Torsional levels of 1-phenylpyrrole

Let φ be the C–C–N–C dihedral angle of 1-phenylpyrrole (SMILES c1ccc(-n2cccc2)cc1). In cm⁻¹, on 2π-periodic functions,

H = −F d²/dφ² + V, F = 0.494, V = 329 − 59 cos 2φ + 314 cos 4φ + 71 cos 6φ + 19 cos 8φ.

V was fitted to MP2/def2-TZVP energies along a relaxed scan (rms error 5 cm⁻¹), and F to the inverse reduced moment of inertia; the rounded numbers define H. Let E₀ < E₁ < … be the levels whose states are even in φ and have period π. Bound the ground level E₀ and the spacings above it, and find what they prove about the shape of 1-phenylpyrrole. All claims are about this model, not about experiment.

Bounds, including derived ones, the tabulated min U and any figure marked "at least" or "at most", are rounded outwards (lower ones down, upper ones up). Percentages come from the printed numbers.

Between 0° and 90°, V peaks at 0° (674.0) and 90° (650.0). The well at 38° has V = 0.501 and V″ = 5459.62, so its harmonic quantum is √(2·0.494·5459.62) = 73.445 and its harmonic ground level 37.224.

For any S(φ), Barta's inequality with exp S gives E₀ ≥ min U, where U = V − 0.494(S″ + S′²). A cosine series S makes U a polynomial in cos 2φ, whose minimum is checked by Sturm's theorem.

S = 3.94 cos 2φ − 4.2 cos 4φ gives U ≈ 243.95 + 14.18 cos 2φ + 296.14 cos 4φ + 5.60 cos 6φ + 88.71 cos 8φ, with the minima 31.43 at 37° and 31.88 at 54°.

S = 1.473 cos 2φ − 3.694 cos 4φ − 0.758 cos 6φ gives a U with the minima 35.27 at 34° and 35.27 at 44°.

S = 3.2955 cos 2φ − 5.4965 cos 4φ − 0.1983 cos 6φ − 0.3508 cos 8φ gives a U with the minima 36.295 at 33°, 36.293 at 42° and 36.295 at 57°.

cosines in S | best min U found | distance to the upper bound 36.598108, relative to the zero-point energy 36.1 | time
1 | 0.5 | 100% | 60 ms
2 | 31.4 | 14% | 90 ms
3 | 35.2 | 3.9% | 100 ms
4 | 36.29 | 0.85% | 200 ms
6 | 36.560 | 0.11% | 300 ms
8 | 36.5922 | 0.016% | 600 ms
12 | 36.59785 | 0.00071% | 1.7 s

Excited levels need another argument. Keep cos mφ for even m ≤ M. Within the omitted waves H ≥ 0.494m², and only the first 4 of them couple back, so a finite matrix bounds every level from below. That floor passes E₁ only from m ≈ √(107.3/0.494) = 14.7. The upper ends are Ritz values, and the results after this table use M = 48.

M | E₀ | E₁ | time
6 | [−61, 87] | [−34, 264] | 5 ms
12 | [−10, 46] | [26, 133] | 7 ms
18 | [35.2, 37.1] | [80, 113] | 9 ms
24 | [36.589, 36.608] | [106.6, 107.8] | 9 ms
30 | [36.59787, 36.59845] | [107.3300, 107.3385] | 10 ms
36 | [36.598105, 36.598114] | [107.333728, 107.333759] | 10 ms
42 | [36.598107, 36.598108] | [107.333737, 107.333739] | 20 ms
48 | [36.598107, 36.598108] | [107.333737, 107.333738] | 20 ms

In this table Barta's bound with 4 cosines is passed at M = 24. The lowest harmonic level, 37.224, is too high by at least 0.62.

With E₁ in [107.333737, 107.333738], the spacing E₁ − E₀ is 70.735 to 70.736. The same truncation works in the other sectors, where the bounds are subtracted before rounding. Among sin mφ with even m, the lowest level is at most 5×10⁻¹⁰ above E₀. Among cos mφ with odd m, the lowest level is at most 7×10⁻¹⁰ above E₀. Among sin mφ with odd m, the lowest level is at most 5×10⁻¹⁰ above E₀. E₀ is about 613.4 below the lowest peak, at 90°.

Gaps and ratios use the printed bounds unless stated. Intermediate decimals and uncertified values are each rounded from full precision, but the harmonic levels use the printed ones.